Rotational levels of ¹⁴N³⁵Cl⁻ up to J = 40

For the ⁴Σ⁻ state of ¹⁴N³⁵Cl⁻, with electron spin ignored, let ρ = r/(2.761 Å) > 0 be the scaled bond length and z = 1 − 1/ρ. At rotational quantum number J, in cm⁻¹,

H_J = 0.2212(−d²/dρ² + J(J + 1)/ρ²) + V, V = 26990z² − 55600z³ − 11900z⁴ + 13500z⁵ + 500000z⁶.

The constant B = 0.2212 belongs to the reduced mass 9.999 u. V was fitted to B3LYP/def2-TZVPPD energies from 2.44 to 3.42 Å (rms error 0.3 cm⁻¹ about its unrounded minimum) and made to keep a single well outside that range; the rounded numbers define H_J.

Bound the lowest eigenvalue E(J) for J ≤ 40, and the rotational constant B₀ = 0.2212⟨1/ρ²⟩ of the J = 0 state. All claims are about this model, not about experiment.

Bounds, including the coefficients of linear ones, the range of B₀'s percentage change and any figure marked "at least", are rounded outwards (lower ones down, upper ones up). Gaps and percentages come from the printed numbers.

By Sturm's theorem V ≥ 13740(z − 0.00124)² − 0.05 for all z < 1. The right side is Kratzer's potential, 13740/ρ² − 27445.92/ρ + 13705.9. Its 1/ρ² term joins the centrifugal one, leaving a Coulomb problem at any J. With g = 13740/0.2212 = 62115.7324 and n = ½ + √(g + (J + ½)²),

E(J) ≥ 13740·0.99876²·(1 − g/n²) − 0.05.

At J = 0, n = 249.730781 and E ≥ 54.8; at J = 40, n = 252.999470 and E ≥ 405.2. The curve 13700(z − 0.0008)² − 1, also under V and with its own g = 61934.9005, gives a lower bound β on the next level when n is raised by 1.

Trial functions ρ^p exp(−bρ) have rational moments. For J = 0 take p = 345.55 and b = 343, so that (691.1 − k)⟨zᵏ⁺¹⟩ = (5.1 − 2k)⟨zᵏ⟩ + k⟨zᵏ⁻¹⟩ and ⟨z⟩ = 0.00738, ⟨z²⟩ = 0.0014822, ⟨z³⟩ = 2.378×10⁻⁵, ⟨z⁴⟩ = 6.43×10⁻⁶, ⟨z⁵⟩ = 1.11×10⁻⁷ and ⟨z⁶⟩ = 4.61×10⁻⁸. The kinetic energy is 0.2212·343²/690.1 = 37.710 and ⟨V⟩ = 40.005 − 1.322 − 0.077 + 0.002 + 0.023. The sum ε, rounded up below, is an upper bound, and with the variance σ² Temple's lower bound is ε − σ²/(β − ε).

J | Kratzer's bound | p | b | ε | σ² | β | Temple's bound
0 | 54.8 | 345.55 | 343 | 76.35 | 55.9 | 162.4 | 75.69
10 | 78.9 | 344.9 | 342 | 100.33 | 55.8 | 186.2 | 99.67
20 | 146.3 | 342.8 | 339 | 167.69 | 55.8 | 252.9 | 167.02
30 | 255.8 | 338.2 | 333 | 277.70 | 56.9 | 361.2 | 277.01
40 | 405.2 | 332.2 | 325 | 429.20 | 57.8 | 509 | 428.47

At J = 40 the gap between the bounds, relative to the rotational energy 352.8, is 6.8% with Kratzer's curve (200 ms) and 0.21% with Temple's (60 ms, given β). Mixing in the powers ρ^(p−2) to ρ^(p+2) gives [429.0596, 429.0634], or 0.0011% (4 ms, given β, p and b), and with ρ^(p−4) to ρ^(p+4) the gap is 5.4×10⁻⁶% (6 ms). Those nine functions give 76.219744 ≤ E(0) ≤ 76.219757, 100.204895 ≤ E(10) ≤ 100.204910, 167.555889 ≤ E(20) ≤ 167.555904, 277.569477 ≤ E(30) ≤ 277.569493 and 429.062947 ≤ E(40) ≤ 429.062966.

H_J is linear in λ = J(J + 1), so E is a minimum of linear functions and concave in λ. It lies above the chord from λ = 0 to 1640, and below the line given by the J = 0 trial function, whose ⟨1/ρ²⟩ is 686²/(691.1·690.1). For all 41 values of J at once,

76.219 + 0.215148λ ≤ E(J) ≤ 76.35 + 0.218264λ.

At J = 20 (λ = 420) this reads 166.58116 ≤ E ≤ 168.02088. The chord loses 0.97 there, against 21 for Kratzer's curve.

B₀ is the slope at λ = 0, so it lies between the slopes of the chords on either side. The operator is just as well defined for the unphysical λ = ±¼. Thirteen functions give E ≥ 76.16519297 at λ = −¼, E ≤ 76.21975605 at 0 and E ≥ 76.27431883 at ¼, so 0.2182511 ≤ B₀ ≤ 0.2182524. Zero-point motion thus changes the rotational constant of ¹⁴N³⁵Cl⁻ by −1.334% to −1.332%. Dunham's first-order estimate, with ω = 2√(0.2212·26990) and a₁ = −55600/26990 − 2, is B + 3B²(1 + a₁)/ω = 0.2182934, too high by at least 4.0×10⁻⁵.

Concavity also makes the rigid rotor E(0) + B₀λ an upper bound. Its certified excess, beside the usual centrifugal estimate (0.2212²/26990)λ², is:

J | excess | estimate
10 | [0.02245, 0.02263] | 0.021936
20 | [0.32930, 0.32988] | 0.31979
30 | [1.6237, 1.6251] | 1.5680
40 | [5.0885, 5.0908] | 4.876

At J = 40 the estimate is too low by at least 0.21.

Gaps and ratios use the printed bounds unless stated. Intermediate decimals and uncertified values are each rounded from full precision.